Freezing one spin at a time: a lower bound for a seven-site cluster with nine bonds in the Hubbard model

The seven sites have one orbital each, and the nine bonds are 1–2–3–4–5, 6–7, 1–4, 2–5, 2–7 and 4–6. The Hamiltonian is H = −t Σ hᵢⱼ + U Σ nᵢ↑nᵢ↓, where hᵢⱼ = Σσ (c†ᵢσ cⱼσ + h.c.) hops along a bond. Here t = 1 and U = 6, so energies are in units of t.

We bound E₀, the lowest energy of this finite lattice model with eight electrons, from below using only 7×7 matrices.

Bounds are rounded outwards (lower ones down, upper ones up), unless marked “about”. Gaps and percentages come from the printed numbers.

The one-electron levels are −2.752, −0.841, −0.618, 0 (twice), 1.618 and 2.593, so eight free electrons leave an open shell, with two in the two orbitals at 0. Minimizing the one-body part and the interaction separately gives about −2.42. From above, the best determinant found, with Sᶻ = 1, gives 2.184 and a Lanczos vector of spin 1 over 1225 determinants gives E₀ ≤ 1.123, a correlation energy of 1.061.

Every multiplet has a state with four electrons of each spin. Write H = H↑ + H↓, where H↑ has the up spins' one-body terms and half of the interaction. The down electrons don't move in H↑ (a Falicov–Kimball model), so its minimum is found by freezing them on four sites, raising those by 3, and filling the lowest four levels. H↓ has the same minimum. There are 35 patterns, in 9 symmetry classes, and all were bounded in interval arithmetic in <0.01 s. A bond is cut if just one of its ends holds a frozen electron.

frozen on | equivalent patterns | bonds cut | moving electrons there | energy ≥
{1, 2, 3, 4} | 3 | 4 | 1.20 | 0.2991
{2, 4, 6, 7} | 1 | 6 | 1.19 | 0.3375
{1, 3, 4, 6} | 6 | 4 | 1.24 | 0.4298
{1, 2, 3, 6} | 6 | 6 | 1.28 | 0.4317
{1, 2, 4, 6} | 6 | 6 | 1.23 | 0.4668
{1, 2, 6, 7} | 6 | 4 | 1.24 | 0.5269
{1, 3, 6, 7} | 3 | 6 | 1.33 | 0.5481
{1, 2, 3, 5} | 2 | 4 | 1.08 | 0.8644
{1, 3, 5, 6} | 2 | 8 | not unique | 1.0285

With {1, 2, 3, 4} frozen, the filled levels are −1.457, −0.474, 0.586 and 1.644, and the next is 3.000. No pattern cuts fewer than its four bonds. Before rounding, the filled levels add up to the table's first energy, so E₀ ≥ 2×0.2991 = 0.5982. That closes 85% of the distance from −2.42 to the upper bound and leaves 49% of the correlation energy.

Nothing yet makes the frozen and the moving electrons share one density, as the two spins do at Sᶻ = 0 in any multiplet. Adding Σ wᵢ(nᵢ↑ − nᵢ↓) to H↑ and subtracting it from H↓ leaves H unchanged, and keeps the halves mirror images. A moving electron now pays wᵢ and a frozen one −wᵢ. The table gives mean densities per spin and site for the pattern above, each rounded on its own, and tuned values of w, with w₁ = 0.

equivalent sites | frozen | moving | trial state | w
1, 3, 5 | 2/3 | 0.52 | 0.53 | 0
2, 4 | 1 | 0.30 | 0.61 | −0.06
6, 7 | 0 | 0.92 | 0.59 | 0.02

lowest patterns now | bonds cut | filled levels' sum ≥ | Σw over the pattern | energy ≥
{1, 3, 4, 6} | 4 | 0.3682 | −0.04 | 0.4082
{1, 2, 3, 6} | 6 | 0.3714 | −0.04 | 0.4114
{2, 4, 6, 7} | 6 | 0.3376 | −0.08 | 0.4176
{1, 2, 3, 4} | 4 | 0.2988 | −0.12 | 0.4188
{1, 3, 6, 7} | 6 | 0.4660 | 0.04 | 0.4260
{1, 2, 6, 7} | 4 | 0.4649 | −0.02 | 0.4849

So E₀ ≥ 2×0.4082 = 0.8164, and the gap shrinks by 42%, to 29% of the correlation energy. For other U and electron numbers N the same steps give:

U | N | a lowest pattern at w = 0 | bonds cut | E₀ ≥ | with tuned w | E₀ ≤ (determinant)
−4 | 8 | {1, 3, 5, 6} | 8 | −20.551 | −20.520 | −19.361
0.5 | 8 | {1, 2, 3, 4} | 4 | −7.482 | −7.465 | −7.440
2 | 8 | {1, 2, 3, 4} | 4 | −4.887 | −4.805 | −4.544
4 | 8 | {1, 2, 3, 4} | 4 | −1.935 | −1.821 | −0.868
8 | 8 | {1, 2, 3, 4} | 4 | 2.909 | 3.188 | 4.750
16 | 8 | {1, 2, 3, 4} | 4 | 11.422 | 11.815 | 13.204
6 | 2 | {6} | 2 | −5.288 | −4.994 | −4.536
6 | 4 | {1, 6} | 4 | −6.196 | −5.821 | −4.811
6 | 6 | {1, 3, 5} | 6 | −6.072 | −5.098 | −3.648
6 | 10 | {1, 2, 4, 6, 7} | 4 | 10.611 | 11.770 | 13.024
6 | 12 | {1, 2, 3, 4, 5, 6} | 2 | 24.858 | 25.353 | 25.789